Thermal magnetization of the spin-½ transverse-field Ising model on the square lattice with two types of bond at T = 6

The infinite square lattice has sites A and B in each cell (x,y). With a bare letter meaning cell 0, the bonds of type 1 are the translates of A–A(0,1), A–B and B–B(0,1); those of type 2 are the translates of A–B(−1,0). Each site has Pauli matrices X, Y, Z, and H is the sum of −XᵢXⱼ over bonds of type 1, (1/2) XᵢXⱼ over bonds of type 2 and −4 Zᵢ over sites. Bound ⟨Z₁⟩, where spin 1 is on A, in any equilibrium state at temperature T = 6 that has all of H's symmetries.

Bounds are rounded outwards (lower ones down, upper ones up), unless marked "about". Gaps come from the printed numbers.

In equilibrium no local operator a can lower the free energy, which gives the energy–entropy balance ⟨a†[H,a]⟩/T ≥ ⟨a†a⟩ ln(⟨a†a⟩/⟨aa†⟩). The right side is convex, and so at least its tangent (1 + t)⟨a†a⟩ − c⟨aa†⟩ whenever c ≥ eᵗ.

Number the nearby sites 2 = A(0,1), 3 = A(0,−1), 4 = B, 5 = B(−1,0), 6 = A(0,2), 7 = B(0,1), 8 = B(−1,1). Then [H, X₁] = −8iY₁ and [H, Z₁] = 2iY₁X₂ + 2iY₁X₃ + 2iY₁X₄ − iY₁X₅, and so on. Symmetry, with complex conjugation, reduces the averages needed below to m₁ = ⟨Z₁⟩, m₂ = ⟨X₁X₂⟩, m₃ = ⟨X₁X₄⟩ and m₄ = ⟨X₁X₅⟩. Each inequality is scaled to whole numbers.

For a lower bound:
a = X₂ + iY₂ has ⟨a†a⟩ = 2 − 2m₁, ⟨aa†⟩ = 2 + 2m₁ and ⟨a†[H,a]⟩ = −16 + 16m₁ + 4m₂ + 2m₃ − m₄, and with t = −1/2, c = 5/8 gives −29 + 59m₁ + 8m₂ + 4m₃ − 2m₄ ≥ 0.
As no m exceeds 1 in size, m₁ ≥ 15/59, about 0.254.

For an upper bound:
a = X₂ − iY₂ has ⟨a†a⟩ = 2 + 2m₁, ⟨aa†⟩ = 2 − 2m₁ and ⟨a†[H,a]⟩ = 16 + 16m₁ + 4m₂ + 2m₃ − m₄, and with t = 3/2, c = 9/2 gives 40 − 68m₁ + 4m₂ + 2m₃ − m₄ ≥ 0.
As no m exceeds 1 in size, m₁ ≤ 47/68, about 0.691.

Imposing this for every a on k connected sites, at 12 equally spaced t up to ±1.375, with stationarity and positive density matrices on k + 1 sites, is a semidefinite program. Gaps are relative to the last interval's midpoint, 0.562.
k | shapes of k sites | unknown averages | m₁ ≥ | m₁ ≤ | gap | time
1 | 1 | 10 | 0.339 | 0.664 | 58% | 0.09 s
2 | 3 | 48 | 0.510 | 0.597 | 15% | 0.4 s
3 | 4 | 415 | 0.532 | 0.591 | 10% | 8 s

At k = 3, the range is [−0.980, 0.980] without the balance inequalities, [0.532, 0.979] with only the negative t, [0.367, 0.591] with only the positive t, and [0.527, 0.607] with four t up to ±1.125. Leaving out stationarity gives [0.516, 0.593]. At other temperatures, with the t spaced to suit, it is [0.162, 0.167] at T = 24, [0.310, 0.327] at T = 12, [0.740, 0.867] at T = 3 and [0.851, 0.976] at T = 3/2.